Two-electron density-matrix bounds for H₂NO⁻ with N–O at 1.6 Å, (6e, 6o)

The model geometry is Cs, with these bond lengths in Å: N–O 1.37; each N–H 1.07. Angles: H1–N–H2 96°, H1–N–O 110°. From there N–O is set to 1.6 Å, the pieces moving rigidly. H is the Coulomb Hamiltonian of 6 electrons in the 6 natural orbitals of a ¹A′ CASSCF/cc-pVDZ solution, with 6 inner orbitals (5 a′, 1 a″) kept full. This finite model is defined by its integrals in double precision, and its lower bounds say nothing about the continuum.

Orbitals (Cs labels; main atomic weights):
1 (a′): σ(N–H); N 2p 55%, H 1s 38%
2 (a″): σ(N–H); N 2p 55%, H 1s 45%
3 (a′): σ(N–O); N 2p 47%, O 2p 44%
4 (a′): σ*(N–O); O 2p 53%, N 2p 30%
5 (a″): σ*(N–H); H 1s 53%, N 2p 41%
6 (a′): σ*(N–H); H 1s 50%, N 2p 29%

The determinant Φ with occupations |222000⟩ lies at −130.3070 hartree. E is H's lowest singlet eigenvalue, in millihartree (mEh) from there, and −E will be called the correlation energy. How closely does each positivity condition bound E, and what does it forbid?

Energy bounds are rounded outwards (lower ones down, upper ones up). The gaps and percentages that follow come from the printed numbers, and are rounded down where marked ≥.

⟨H⟩ is linear in the one- and two-electron density matrices (the moments), so its minimum under conditions that every state obeys is a lower bound, here certified in interval arithmetic. The minimizing moments are called the optimum. With annihilators a, occupations n = a†a and their total N, ⟨B†B⟩ ≥ 0 for any linear combination B of monomials aa (D), a†a† (Q) or a†a (G). For aaa (T1) or a†aa (T2), the three-electron terms cancel in ⟨B†B + BB†⟩ ≥ 0. The moments are spin-invariant, and obey the sum rules ⟨X(N − 6)⟩ = ⟨XS_z⟩ = 0 for X = 1 or a†a. So the 6 electrons form 6 singlet and 9 triplet pairs, as do the 6 holes. The 204 distinct moments fill blocks of these sizes.
operators | A′ | A″
D, Q, spin 0 | 13 | 8
D, Q, spin 1 | 7 | 8
G, spin 0 | 20 | 16
G, spin 1 | 20 | 16
T1, spin 1/2 | 36 | 34
T1, spin 3/2 | 8 | 12
T2, spin 1/2 | 112 | 104
T2, spin 3/2 | 44 | 46

H couples Φ by V = 212 mEh to a function with occupations |220200⟩ that lies Δ = 1092 above it, so those two alone reach about Δ/2 − √(V² + Δ²/4) = −40. Full CI (95 ¹A′ functions) gives a state Ψ with the leading weights |222000⟩ 0.938, |220200⟩ 0.029, |112011⟩ 0.0099, |202020⟩ 0.0063, |022002⟩ 0.0052, |211110⟩ 0.0033 and occupations 1.972, 1.969, 1.933, 0.067, 0.030, 0.029. Ψ proves E ≤ −100.843 and is numerically exact, so a lower bound's gap to that is its own slack. Among cheaper upper bounds, CISD (31 functions) gives −96.2, CISDT (64 functions) gives −96.5 and CISDTQ (89 functions) gives −100.770.

In the ladder, Pauli caps each spin orbital at one electron. An eigenvalue is the least value of a condition's mean square over B with coefficients of norm 1, and the last column has those below −10⁻⁵ of the next two conditions, at each optimum.
conditions | E ≥ | gap | gap over −E | seconds | eigenvalues
D | −1171 | 1070.157 | 1061% | 0.02 | Q −1.8, G −5.6
D+Pauli | −962 | 861.157 | 854% | 0.02 | Q −0.98, G −2.3
DQ | −434 | 333.157 | 330% | 0.03 | G −0.96, T1 −0.20
DG | −109.07 | 8.227 | 8.2% | 0.05 | Q −0.031, T1 −0.022
DQG | −106.48 | 5.637 | 5.6% | 0.06 | T1 −0.0050, T2 −0.0072
DQG+T1 | −102.456 | 1.613 | 1.6% | 0.1 | T2 −0.0018
DQG+T2 | −101.118 | 0.275 | 0.27% | 0.4 | T1 −0.00001
DQG+T1+T2 | −101.116 | 0.273 | 0.27% | 0.5 | –

D alone lets orbital 2 [σ(N–H)] hold 2.78 electrons, and Pauli closes 20% of the D gap.

The D+Pauli optimum violates Q, for example on orbitals 1, 2 [σ(N–H)]. Take B₁ = a†₂↑a†₂↓ and B₂ = a†₁↑a†₁↓.
rounded mean of | Ψ | D+Pauli
B₁†B₁ = (1−n₂↑)(1−n₂↓) = 1 − n₂↑ − n₂↓ + n₂↑n₂↓ | 0.008 | 0.520
B₂†B₂ = (1−n₁↑)(1−n₁↓) = 1 − n₁↑ − n₁↓ + n₁↑n₁↓ | 0.007 | −0.073
B₁†B₂ = a₂↓a₂↑a†₁↑a†₁↓ = a†₁↑a†₁↓a₂↓a₂↑ | 0.005 | −1.148
The last column's −0.073 for B₂ is already impossible, and the cross term makes it worse. For B = B₁ + B₂, ⟨B†B⟩ = 0.520 − 0.073 − 2×1.148 = −1.849, against 0.025 in Ψ. In all, Q closes 61% of the D+Pauli gap. Imposing this 2×2 block alone gives E ≥ −819, or 27% of the gain from Q. All of Q on these 2 orbitals gives E ≥ −666, or 56% of that gain.

The DQ optimum violates G, for example on orbitals 2 [σ(N–H)], 3 [σ(N–O)], 4 [σ*(N–O)] and 5 [σ*(N–H)]. Take B₁ = a†₄↑a₃↑, B₂ = a†₅↓a₂↓ and B₃ = a†₂↑a₅↑.
rounded mean of | Ψ | DQ
B₁†B₁ = n₃↑(1−n₄↑) = n₃↑ − n₃↑n₄↑ | 0.965 | 0.914
B₂†B₂ = n₂↓(1−n₅↓) = n₂↓ − n₂↓n₅↓ | 0.982 | 0.914
B₃†B₃ = (1−n₂↑)n₅↑ = n₅↑ − n₂↑n₅↑ | 0.012 | 0.086
B₁†B₂ = a†₃↑a₄↑a†₅↓a₂↓ = −a†₃↑a†₅↓a₄↑a₂↓ | −0.006 | 0.000
B₁†B₃ = a†₃↑a₄↑a†₂↑a₅↑ = −a†₂↑a†₃↑a₅↑a₄↑ | 0.017 | 0.274
B₂†B₃ = a†₂↓a₅↓a†₂↑a₅↑ = a†₂↑a†₂↓a₅↓a₅↑ | −0.081 | −0.295
For B = B₁ − B₂ − 3B₃, the last column gives ⟨B†B⟩ = 0.914 + 0.914 + 9×0.086 − 2×0.000 − 6×0.274 − 6×0.295 = −0.812, against 1.479 in Ψ. In all, G closes 98% of the DQ gap. Imposing this 3×3 block alone gives E ≥ −412, or 6.7% of the gain from G. All of G on these 4 orbitals gives E ≥ −317, or 36% of that gain.

The DG optimum violates Q, for example on orbitals 1 [σ(N–H)], 3 [σ(N–O)] and 4 [σ*(N–O)]. Take B₁ = a†₄↑a†₄↓, B₂ = a†₃↑a†₃↓ and B₃ = a†₁↑a†₁↓.
rounded mean of | Ψ | DG
B₁†B₁ = (1−n₄↑)(1−n₄↓) = 1 − n₄↑ − n₄↓ + n₄↑n₄↓ | 0.963 | 0.963
B₂†B₂ = (1−n₃↑)(1−n₃↓) = 1 − n₃↑ − n₃↓ + n₃↑n₃↓ | 0.030 | 0.033
B₃†B₃ = (1−n₁↑)(1−n₁↓) = 1 − n₁↑ − n₁↓ + n₁↑n₁↓ | 0.007 | 0.006
B₁†B₂ = a₄↓a₄↑a†₃↑a†₃↓ = a†₃↑a†₃↓a₄↓a₄↑ | −0.169 | −0.176
B₁†B₃ = a₄↓a₄↑a†₁↑a†₁↓ = a†₁↑a†₁↓a₄↓a₄↑ | −0.009 | −0.036
B₂†B₃ = a₃↓a₃↑a†₁↑a†₁↓ = a†₁↑a†₁↓a₃↓a₃↑ | 0.002 | −0.009
For B = B₁ + 4B₂ + 4B₃, the last column gives ⟨B†B⟩ = 0.963 + 16×0.033 + 16×0.006 − 8×0.176 − 8×0.036 − 32×0.009 = −0.397, against 0.195 in Ψ. In all, Q closes 31% of the DG gap. Imposing this 3×3 block alone gives E ≥ −108.61, or 18% of the gain from Q. All of Q on these 3 orbitals gives E ≥ −108.57, or 19% of that gain.

The DQG optimum violates T1, for example on orbitals 3 [σ(N–O)], 4 [σ*(N–O)] and 5 [σ*(N–H)]. Take B₁ = a₅↓a₄↑a₃↑ and B₂ = a₅↑a₄↑a₃↓ (braces are anticommutators).
rounded mean of | Ψ | DQG
{B₁†, B₁} = n₃↑n₄↑n₅↓ + (1−n₃↑)(1−n₄↑)(1−n₅↓) = 1 − n₃↑ − n₄↑ − n₅↓ + n₃↑n₄↑ + n₃↑n₅↓ + n₄↑n₅↓ | 0.0013 | −0.0001
{B₂†, B₂} = n₃↓n₄↑n₅↑ + (1−n₃↓)(1−n₄↑)(1−n₅↑) | 0.0023 | −0.0002
{B₁†, B₂} = [n₄↑ + (1−n₄↑)]a†₃↑a†₅↓a₅↑a₃↓ = a†₃↑a†₅↓a₅↑a₃↓ | 0.0006 | 0.0014
The last column's −0.0002 for B₂ is already impossible, and the cross term makes it worse. For B = B₁ − B₂, ⟨B†B + BB†⟩ = −0.0001 − 0.0002 − 2×0.0014 = −0.0031, against 0.0024 in Ψ. In all, T1 closes 71% of the DQG gap. Imposing this 2×2 block alone gives E ≥ −106.44, or 1.0% of the gain from T1. All of T1 on these 3 orbitals gives E ≥ −106.39, or 2.2% of that gain.

The DQG optimum violates T2, for example on orbitals 2 [σ(N–H)], 3 [σ(N–O)], 4 [σ*(N–O)] and 5 [σ*(N–H)]. Take B₁ = a†₅↓a₄↓a₄↑ and B₂ = a†₂↑a₄↑a₃↑.
rounded mean of | Ψ | DQG
{B₁†, B₁} = n₄↑n₄↓(1−n₅↓) + (1−n₄↑)(1−n₄↓)n₅↓ = n₅↓ + n₄↑n₄↓ − n₄↑n₅↓ − n₄↓n₅↓ | 0.0416 | 0.0419
{B₂†, B₂} = (1−n₂↑)n₃↑n₄↑ + n₂↑(1−n₃↑)(1−n₄↑) | 0.0015 | −0.0005
{B₁†, B₂} = −[n₄↑ + (1−n₄↑)]a†₂↑a†₄↓a₅↓a₃↑ = −a†₂↑a†₄↓a₅↓a₃↑ | −0.0048 | −0.0080
The last column's −0.0005 for B₂ is already impossible, and the cross term makes it worse. For B = B₁ + 4B₂, ⟨B†B + BB†⟩ = 0.0419 − 16×0.0005 − 8×0.0080 = −0.0301, against 0.0272 in Ψ. In all, T2 closes 95% of the DQG gap. Imposing this 2×2 block alone gives E ≥ −106.21, or 5.0% of the gain from T2. All of T2 on these 4 orbitals gives E ≥ −105.66, or 15% of that gain.

The DQG+T1 optimum violates T2, for example on orbitals 2 [σ(N–H)], 4 [σ*(N–O)] and 5, 6 [σ*(N–H)]. Take B₁ = a†₂↓a₅↑a₂↑, B₂ = a†₆↓a₆↑a₅↑ and B₃ = a†₄↓a₅↑a₄↑.
rounded mean of | Ψ | DQG+T1
{B₁†, B₁} = n₂↑(1−n₂↓)n₅↑ + (1−n₂↑)n₂↓(1−n₅↑) = n₂↓ − n₂↑n₂↓ + n₂↑n₅↑ − n₂↓n₅↑ | 0.00348 | 0.00367
{B₂†, B₂} = n₅↑n₆↑(1−n₆↓) + (1−n₅↑)(1−n₆↑)n₆↓ | 0.00289 | 0.00269
{B₃†, B₃} = n₄↑(1−n₄↓)n₅↑ + (1−n₄↑)n₄↓(1−n₅↑) | 0.00251 | 0.00232
{B₁†, B₂} = −[n₅↑ + (1−n₅↑)]a†₂↑a†₆↓a₆↑a₂↓ = −a†₂↑a†₆↓a₆↑a₂↓ | −0.00164 | −0.00186
{B₁†, B₃} = [n₅↑ + (1−n₅↑)]a†₂↑a†₄↓a₄↑a₂↓ = a†₂↑a†₄↓a₄↑a₂↓ | 0.00061 | 0.00094
{B₂†, B₃} = −[n₅↑ + (1−n₅↑)]a†₄↓a†₆↑a₆↓a₄↑ = −a†₄↓a†₆↑a₆↓a₄↑ | 0.00130 | 0.00161
For B = 2B₁ + 3B₂ − 3B₃, the last column gives ⟨B†B + BB†⟩ = 4×0.00367 + 9×0.00269 + 9×0.00232 − 12×0.00186 − 12×0.00094 − 18×0.00161 = −0.00281, against 0.01212 in Ψ. In all, T2 closes 83% of the DQG+T1 gap. Imposing this 3×3 block alone gives E ≥ −102.450, or 0.4% of the gain from T2. All of T2 on these 4 orbitals gives E ≥ −102.449, or 0.5% of that gain.

The optima's moments, here and above, are uncertified. In this selection, n with no arrow counts both spins, and S is an orbital's spin.
rounded mean of | Ψ | DQG+T1+T2 | DQG+T1 | DQG | DQ
n₁ | 1.972 | 1.972 | 1.971 | 1.969 | 1.828
n₂ | 1.969 | 1.969 | 1.967 | 1.965 | 1.828
n₃ | 1.933 | 1.933 | 1.931 | 1.929 | 1.828
n₄ | 0.067 | 0.068 | 0.069 | 0.071 | 0.171
n₅ | 0.030 | 0.030 | 0.031 | 0.034 | 0.172
n₆ | 0.029 | 0.029 | 0.030 | 0.032 | 0.173
a†₄↑a†₄↓a₃↓a₃↑ | −0.169 | −0.169 | −0.171 | −0.175 | −0.268
a†₅↑a†₅↓a₂↓a₂↑ | −0.081 | −0.082 | −0.084 | −0.088 | −0.295
a†₆↑a†₆↓a₁↓a₁↑ | −0.074 | −0.075 | −0.077 | −0.085 | −0.266
S₁·S₂ | −0.007 | −0.007 | −0.007 | −0.008 | 0.010
S₅·S₆ | −0.007 | −0.007 | −0.007 | −0.007 | 0.008

So −101.116 ≤ E ≤ −100.843. CISD provably holds at least 96.2/106.48 ≥ 90.3% of the correlation energy by DQG, and 96.2/101.116 ≥ 95.1% by DQG+T1+T2.